The transverse-field Ising model on a 4×4 grid, at Γ = 4

With Pauli matrices on 16 sites, H = C − Γ Σ Xᵢ and C = Σ J ZᵢZⱼ over 24 bonds:
J = 1 on 1–2, 1–5, 2–3, 2–6, 3–4, 3–7, 4–8, 5–6, 5–9, 6–7, 6–10, 7–8, 7–11, 8–12, 9–10, 9–13, 10–11, 10–14, 11–12, 11–15, 12–16, 13–14, 14–15, 15–16
Bound the lowest energy E₀.

Bounds are rounded outwards (lower ones down, upper ones up), and the values g(b) are rounded down before they are summed. Errors come from the printed bounds.

C is least, −24, in 2 configurations, such as {2,4,5,7,10,12,13,15} down. So −24 − 16×4 = −88 ≤ E₀ ≤ −64, the energy with every X = 1. Give each site half of its bonds' energy, of size at most ½Σ|J|. Xᵢ anticommutes with that, so E₀ ≥ −4×√(4² + 1²) − 8×√(4² + 1.5²) − 4×√(4² + 2²) ≥ −68.557.

No off-diagonal element is positive, so E₀ ≥ min Hψ/ψ over configurations, for any ψ > 0 (Barta). Take ψ = r^(C/2) with r = 0.8853. If flipping site i raises C by 2bᵢ, then Hψ/ψ = Σ g(bᵢ) with g(b) = −b/2 − 4×0.8853ᵇ, which is at least −4.458 at b = 4, −4.276 at 3, −4.136 at 2, −4.042 at 1, −4 at 0, −4.019 at −1, −4.104 at −2, −4.265 at −3, −4.512 at −4. The worst configuration at 8 of the 23 values of C:
C | configurations | down spins of the worst | Hψ/ψ
−24 | 2 | {2,4,5,7,10,12,13,15} | 4g(4) + 8g(3) + 4g(2) ≥ −68.584
−20 | 8 | {1,3,6,8,9,11,14} | 4g(4) + 6g(3) + 3g(2) + 2g(1) + g(−2) ≥ −68.084
−18 | 32 | {2,4,5,7,10,12,13} | 3g(4) + 6g(3) + 4g(2) + g(1) + g(0) + g(−3) ≥ −67.881
−8 | 2638 | {2,4,5,7,10} | 3g(4) + 3g(3) + 2g(2) + 2g(1) + g(0) + g(−1) + 2g(−2) + 2g(−3) ≥ −67.315
0 | 11,472 | {2,4,5,7} | g(4) + 3g(3) + 3g(2) + g(1) + g(−1) + 3g(−2) + 3g(−3) + g(−4) ≥ −67.374
8 | 2638 | {2,4,5} | 2g(3) + 2g(2) + g(1) + g(0) + 2g(−1) + 2g(−2) + 3g(−3) + 3g(−4) ≥ −67.443
20 | 8 | {1} | g(2) + 2g(−1) + 3g(−2) + 6g(−3) + 4g(−4) ≥ −68.124
24 | 2 | {} | 4g(−2) + 8g(−3) + 4g(−4) ≥ −68.584
The other 15 values of C give at least −67.837, so Barta's bound is E₀ ≥ −68.584.

The eigenvector certifies −65.57093 ≤ E₀ ≤ −65.57092. It has mean X ≈ 0.97, and weight ≈ 0.00085 on the 2 minima of C. Optimized Barta and Rayleigh bounds, with sizes counted after symmetry, and errors from that upper end relative to the 1.57092 that it gains below −64:
  log ψ ∝ C (1 parameter, 0.1 s): −68.575 (191%) and −65.544 (1.7%)
  a weight per bond (4 parameters, 0.1 s): −68.445 (183%) and −65.544 (1.7%)
  + ZᵢZⱼ at distance 2 (10 parameters, 0.5 s): −66.097 (33%) and −65.5696 (0.084%)
  + all ZᵢZⱼ (21 parameters, 0.8 s): −65.702 (8.3%) and −65.57082 (<0.01%)
  + any function of each bᵢ (24 parameters, 0.9 s): −65.619 (3.1%) and −65.57090 (<0.01%)
Minimizing ⟨H⟩ subject only to ⟨O†O⟩ ≥ 0 needs no enumeration. It gives −65.606 (2.2%; 66 moments) with O spanned by 1 and single Paulis, −65.606 (2.2%; 142 moments) with bond ZZ too and −65.57173 (0.052%; 946 moments, 2 s) with all bond strings.

The two simple lower bounds at other fields, each retuned:
Γ | anticommutation ≥ | r | Barta ≥ | E₀ ≤
0.25 | −24.36 | 0.46 | −24.46 | −24.17
1 | −29.03 | 0.6785 | −29.19 | −26.86
3 | −53.91 | 0.8526 | −53.95 | −50.18
10 | −161.89 | 0.9514 | −161.91 | −160.60